A lower bound from overlapping impurity models for an open chain of 12 sites in the Hubbard model

The 12 sites have one orbital each, and the 11 bonds are 1–2–…–12. The Hamiltonian is H = −t Σ hᵢⱼ + U Σ nᵢ↑nᵢ↓, where hᵢⱼ = Σσ (c†ᵢσ cⱼσ + h.c.) hops along a bond. Here t = 1 and U = 6, so energies are in units of t.

We bound E₀, the lowest energy of this finite lattice model with eight electrons, by writing H as small impurity models plus free electrons.

Bounds are rounded outwards (lower ones down, upper ones up). Gaps and their percentages come from the printed numbers.

The one-electron levels are ±1.942, ±1.771, ±1.497, ±1.136, ±0.709 and ±0.241, so eight free electrons close a shell below a gap of 0.427. The best determinant found, which breaks spin symmetry with |n↑ − n↓| up to 0.77, gives −6.778 and a Lanczos vector of spin 0 over 245,025 determinants gives E₀ ≤ −8.593. The difference, 1.815, serves as the correlation energy.

Let P be the spin-summed density matrix of free electrons at a temperature τ. For τ = 1, the best of seven tried for single sites, the chemical potential is −0.99 and the occupations, each rounded from its full value, are 1.44, 1.37, 1.25, 1.07, 0.86, 0.64, 0.45, 0.31, 0.21, 0.15, 0.12 and 0.10. In P, site i is tied to just one other orbital, its bath fᵢ ∝ Σ Pᵢⱼcⱼ over j ≠ i. Since 6n↑n↓ = 3(n − 1)² + 3(n − 1), we take from H, for each site, the two-orbital piece 3(nᵢ − 1)² − vΣσ(c†ᵢσfᵢσ + h.c.) + a(nᵢ − 1) + b(Σσ f†ᵢσfᵢσ − 1), with fᵢ normalized. What remains has no interaction, and the lowest energies of all the parts add up to a lower bound, although the fᵢ overlap. A piece's lowest energy is taken over all electron numbers. Below, fᵢ is row i of 100P, rounded and without its smallest entries, for the first of the equivalent sites; v, a and b are tuned; and the slack is the piece's mean in the symmetry-averaged trial state less its bound.

sites | fᵢ ∝ | v | a | b | energy ≥ | slack
1, 12 | 37c₂ + 7c₃ | 0.45 | 3.01 | 0.22 | −0.5778 | 0.082
2, 11 | 37c₁ + 36c₃ + 6c₄ | 0.74 | 2.84 | 0.4 | −0.9149 | 0.121
3, 10 | 36c₂ + 36c₄ + 7c₁ + 6c₅ | 0.69 | 2.87 | 0.37 | −0.8539 | 0.083
4, 9 | 36c₃ + 36c₅ + 6c₂ + 6c₆ | 0.68 | 2.88 | 0.36 | −0.8439 | 0.112
5, 8 | 36c₄ + 36c₆ + 6c₃ + 6c₇ | 0.68 | 2.88 | 0.36 | −0.8439 | 0.125
6, 7 | 36c₅ + 36c₇ + 6c₄ + 6c₈ | 0.68 | 2.87 | 0.36 | −0.8407 | 0.104

The 12 pieces add up to at least −9.7502. H's one-body matrix less theirs has eigenvalues e = −3.5716, −3.4593, −3.3263, −3.2364, −3.2349, −3.2338, −3.2081, −3.2041, −3.1862, −3.1406, −3.0611 and −2.9775, and the remainder is Σ e(n − 1) over those orbitals, plus (U/2)(8 − 12) = −12. With 8 electrons Σ e(n − 1) is at least 11.652, so E₀ ≥ −12 + 11.652 − 9.7502 = −10.0982. The 12 pieces' slacks add up to 1.254, which is 83% of the 1.5052 between this and the upper bound. The pieces take so much hopping that the gap at the Fermi level shrinks from 0.427 to almost nothing in the remainder.

With P unrounded, τ sets how far the baths reach. A piece can also be a bond with its baths (orthogonalized to it and each other), any one-body terms and tuned shares of U. Each bound is found and verified in about 0.1 s for sites and 0.6 s for bonds, and gaps are shares of the correlation energy.

τ | neighbours' share of Σ Pᵢⱼ², i ≠ j | E₀ ≥ from 12 sites | gap | E₀ ≥ from 11 bonds | gap
0.1 | 75% | −11.421 | 156% | −9.756 | 64%
0.2 | 81% | −11.063 | 136% | −9.668 | 59%
0.3 | 85% | −10.802 | 122% | −9.550 | 53%
0.5 | 91% | −10.465 | 103% | −9.376 | 43%
0.7 | 95% | −10.246 | 91% | −9.312 | 40%
1 | 97% | −10.122 | 84% | −9.321 | 40%
2 | 99% | −10.156 | 86% | −9.377 | 43%

At τ = 0.7, the 10 connected triples with their baths (up to six orbitals, 16 s) give E₀ ≥ −8.886, a gap of 16%. Without baths, the bounds and gaps are −12.693 (226%) for sites, −10.807 (122%) for bonds, −9.845 (69%) for triples and −9.100 (28%) for connected sets of four. At best, −8.886 ≤ E₀ ≤ −8.593. At other U, the best of those temperatures give:

U | best determinant | E₀ ≤ | τ | E₀ ≥ from sites | gap | τ | E₀ ≥ from bonds | gap
0.5 | −12.0026 | −12.0435 | 0.1 | −12.1751 | 322% | 0.1 | −12.0906 | 115%
1 | −11.318 | −11.477 | 0.3 | −11.816 | 213% | 0.1 | −11.607 | 82%
2 | −9.967 | −10.553 | 1 | −11.160 | 104% | 0.5 | −10.872 | 54%
4 | −7.917 | −9.322 | 1 | −10.440 | 80% | 0.7 | −9.884 | 40%
8 | −6.365 | −8.133 | 1 | −9.953 | 103% | 1 | −8.949 | 46%